9 repelling beads joined by 13 springs

Classical beads a to i move in three dimensions. Each of the springs ab, ad, ai, bc, bg, cd, ch, de, ef, eh, fg, fi, gh has the energy r²/2, and each of the 36 pairs of beads adds 1/r, r being their distance. Springs can cross. Enclose the lowest energy E₀.

Bounds are rounded outwards (lower ones down, upper ones up), the best c down, and energies in other dimensions up. Gaps come from the printed bounds.

For any w > 0, 1/r ≥ m(w) − wr²/2 with m = (3/2)w^(1/3), and equality at w = 1/r³. Giving each pair a weight w leaves Σ m(w) plus a quadratic form in the positions, with the matrix Ω = L − L(w), where L is the springs' graph Laplacian and L(w) that of the weights. So Ω ⪰ 0 proves E₀ ≥ Σ m(w).

Equal weights. The degrees are 3, 3, 3, 3, 3, 3, 3, 3, 2, and det(λ − L) = λ(λ − 2)(λ − 3)(λ − 4)(λ² − 6λ + 6)(λ³ − 11λ² + 36λ − 34). Its lowest nonzero root, 1.2679, must cover the eigenvalue 9w of L(w), so w = 0.1408 (rounded down) and E₀ ≥ 28.09.

Paths. There are 13, 17, 6 pairs at graph distances D = 1, 2, 3. Try w = c/D³. By Cauchy–Schwarz a pair's r² is at most D times the sum of r² along a shortest path, so it loads each spring there by c/D², shared equally among such paths. The loads, divided by c, are
ab ad ef fg: 1 + 3/4 + (7/5)/9 = 1.9056
bg de: 1 + 3/4 + (13/10)/9 = 1.8944
ai fi: 1 + 3/4 + 1/9 = 1.8611
bc cd eh gh: 1 + 2/4 + (8/5)/9 = 1.6778
ch: 1 + 2/4 + (7/5)/9 = 1.6556
Loads up to 1 keep Ω ⪰ 0, so c ≈ 0.5248. The unrounded c gives m ≈ 1.2099, 0.6050, 0.4033 and E₀ ≥ 28.43. Testing Ω directly allows c = 0.645, for 30.45.

Free weights. E is convex in the Gram matrix of the beads, so its minimum in 8 dimensions is easy to find, and its unrounded distances give the best w, here rounded down.
pairs | D | r | w | m
ab ad ef fg | 1 | 1.320 | 0.434 | 1.13568
ai fi | 1 | 1.297 | 0.458 | 1.15624
bc cd eh gh | 1 | 1.231 | 0.535 | 1.21771
bg de | 1 | 1.321 | 0.433 | 1.13480
ch | 1 | 1.237 | 0.527 | 1.21161
ac fh | 2 | 1.917 | 0.141 | 0.78072
ae ag bf df | 2 | 2.050 | 0.116 | 0.73155
af | 2 | 1.860 | 0.155 | 0.80575
bd eg | 2 | 1.669 | 0.215 | 0.89861
bh ce cg dh | 2 | 1.775 | 0.178 | 0.84378
bi di ei gi | 2 | 2.170 | 0.0979 | 0.69133
ah cf | 3 | 2.445 | 0.0684 | 0.61345
be dg | 3 | 2.129 | 0.103 | 0.70313
ci hi | 3 | 2.863 | 0.0426 | 0.52388
Ω has the diagonal 1.078, 0.888, 0.795, 0.888, 0.888, 1.078, 0.888, 0.795, 0.607, and exact elimination finds only the positive pivots 1.08, 0.591, 0.518, 0.196, 0.370, 0.03, 0.01, 0.002. So E₀ ≥ 32.119. Weights of 14 digits (<0.01 s) give 32.138011, and with the best of 150 descents in 3D,
32.138011 ≤ E₀ ≤ 32.138012.

Relative to the upper bound, the gap is 13% with equal weights, 12% with paths, 5.3% with the best c and under 0.0001% with free weights. The relaxed optimum spans 3 dimensions (numerically), with Σx² = 6.69, 4.24, 2.79 along its principal axes. The best energies found in 1D (43.1364) and in 2D (33.8327) obey the same bound.